Moment hierarchy for a compass–Heisenberg-type model on a four-coordinated trigonal net, K = (1, 1), J = 0.1

Spins 1/2 with Pauli matrices σ = (X, Y, Z) sit on an infinite four-coordinated trigonal net. Its 3D cell has three sites (A1 to A3), and A3(0,0,1) is A3 shifted by (0,0,1) cells. Each cell's six bonds form two symmetry classes:
class 1, K₁ = 1: x-bonds A1–A2, A1–A3, A2–A3(0,0,1) (making chains)
class 2, K₂ = 1: y-bonds A1–A2(1,1,1), A1–A3(0,1,0), A2–A3(−1,0,1) (making chains)
H = Σ K σᵞᵢσᵞⱼ + J Σ σᵢ·σⱼ counts each bond once, with J = 0.1. Here γ is the bond's own axis. Bound the ground-state energy per site, e.

Bounds and proved ranges are rounded outwards (lower ends down, upper ends up). Gaps and percentages come from the printed numbers.

Let k₁, k₂ be the means of ⟨σᵞσᵞ⟩ over each class and c₁, c₂ those of ⟨σ·σ⟩ over each class. Then e = k₁ + k₂ + 0.1 c₁ + 0.1 c₂. One bond is diagonal in Bell states, with levels −1.3, −0.9, 1.1, 1.1. Term by term, e ≥ −2 × 1.3 = −2.6000.

Any state bounds e from above. These repeat a unit along the given cell vectors, perhaps with commuting or disjoint gates on top, so that interval arithmetic can evaluate them on the infinite lattice.
optimized unit | repeated by | e ≤
six unentangled spins | (1,0,0) (0,1,0) (0,0,2) | −1.1333
six spins with 12 commuting gates exp(−iθSᶻSᶻ), one a bond, in local axes | (1,0,0) (0,1,0) (0,0,2) | −1.2806
one 12-site cluster | (1,2,1) (1,0,1) (0,0,2) | −1.2111
one 12-site cluster joined by three 4-site gates | (1,2,1) (1,0,1) (0,0,2) | −1.2871

The matrix ⟨P†Q⟩ over any list of operators is positive semidefinite in every state. A ground state averaged over symmetries keeps its energy, so entries can be equated under translations and 6 point operations, and many vanish or coincide by spin symmetries and time reversal. Optimizing over the remaining entries, or moments, is a semidefinite program, whose dual certificate is verified in interval arithmetic. The list is centred on A1, with 1 included, and reach is the sum of an operator's sites' distances from the centre, in bonds. For example, with A1, A2, A3(0,1,0), A3 as sites 0 to 3, the matrix's real part includes
P \ Q | X₀ | X₁ | X₂ | iZ₀Y₂ | iZ₀Y₃
X₀ | 1 | k₁ | ⟨X₀X₂⟩ | k₂ | ⟨Y₀Y₃⟩
X₁ | k₁ | 1 | ⟨X₁X₂⟩ | 0 | 0
X₂ | ⟨X₀X₂⟩ | ⟨X₁X₂⟩ | 1 | −⟨Z₀Z₂⟩ | 0
iZ₀Y₂ | k₂ | 0 | −⟨Z₀Z₂⟩ | 1 | ⟨Y₂Y₃⟩
iZ₀Y₃ | ⟨Y₀Y₃⟩ | 0 | 0 | ⟨Y₂Y₃⟩ | 1

rung | operators added (how many) | moments | e ≥ | relative gap to −1.2871 | uncertified k₁, k₂, c₁, c₂ | seconds
1 | X, Y, Z to reach 1 (15); H's own bond strings to reach 1 (12) | 18 | −1.6229 | 26% | −0.68, −0.68, −1.27, −1.27 | <0.1
2 | X, Y, Z to reach 2 (51) | 129 | −1.6229 | 26% | −0.68, −0.68, −1.27, −1.27 | <0.1
3 | other Pauli strings on bonds to reach 1 (24) | 129 | −1.5028 | 17% | −0.62, −0.62, −1.32, −1.32 | <0.1
4 | products of spins two steps apart to reach 2 (162) | 780 | −1.4841 | 15% | −0.62, −0.62, −1.27, −1.27 | 0.3
5 | three-spin products to reach 2 (162) | 780 | −1.4770 | 15% | −0.62, −0.62, −1.23, −1.23 | 0.3
6 | H's own bond strings to reach 3 (48); other Pauli strings on bonds to reach 3 (96); three-spin products to reach 3 (486) | 2886 | −1.4313 | 11% | −0.59, −0.59, −1.24, −1.24 | 6
Three-spin products live on connected triples.

Starting from rung 5's −1.4770, each group of operators is either dropped or extended by one shell, and the extensions' gains were used to choose rung 6:
operators | e ≥ if dropped | next reach (how many) | moments | e ≥ if extended
X, Y, Z | −1.4770 | not run | – | –
H's own bond strings | −1.4770 | 3 (48) | 1680 | −1.4723
other Pauli strings on bonds | −1.4770 | 3 (96) | 1986 | −1.4453
products of spins two steps apart | −1.4971 | not run | – | –
three-spin products | −1.4841 | 3 (486) | 2886 | −1.4315
Dropping products of spins two steps apart costs most, 0.0201 or 11% of that rung's gap. Of the extensions that were run, that of three-spin products gains most, 0.0455 or 24% of that rung's gap. Adding other Pauli strings on bonds gained 0.1201 at first, but none of that is lost by dropping them now.

Rung 6 raises the −2.6000 found by hand to −1.4313, with a separate certificate that isn't printed. So −1.4313 ≤ e ≤ −1.2871, which is 0.1538 to 0.2980 below the unentangled state's −1.1333. Diagonalizing 12 sites with periods (1,1,−1) (1,0,1) (0,1,2) gives an uncertified −1.2916. Minimizing and maximizing a mean under rung 5 and e ≤ −1.2871 bounds it too.
symmetry-averaged mean | rung 6, uncertified | best trial state | proved range
k₁ | −0.592 | −0.859 | −0.988 to −0.076
k₂ | −0.592 | −0.264 | −0.988 to −0.076
c₁ | −1.236 | −0.966 | not run
c₂ | −1.236 | −0.683 | −1.841 to 0.418

At other values of J, rung 5 and a state with commuting gates, its repeating unit and angles chosen afresh for each row, give these bounds, beside the rung's uncertified means:
J | e ≥ | e ≤ | relative gap | k₁ | k₂ | c₁ | c₂
−0.5 | −1.4337 | −1.2789 | 12% | −0.48 | −0.48 | 0.48 | 0.48
−0.3 | −1.2972 | −1.1928 | 8.8% | −0.57 | −0.57 | 0.25 | 0.25
−0.1 | −1.2316 | −1.1339 | 8.6% | −0.61 | −0.61 | 0.04 | 0.04
0.3 | −2.0009 | −1.6319 | 23% | −0.60 | −0.60 | −1.35 | −1.35
0.5 | −2.5478 | −2.0301 | 26% | −0.58 | −0.58 | −1.38 | −1.38
0.9 | −3.6631 | −2.8980 | 26% | −0.57 | −0.57 | −1.40 | −1.40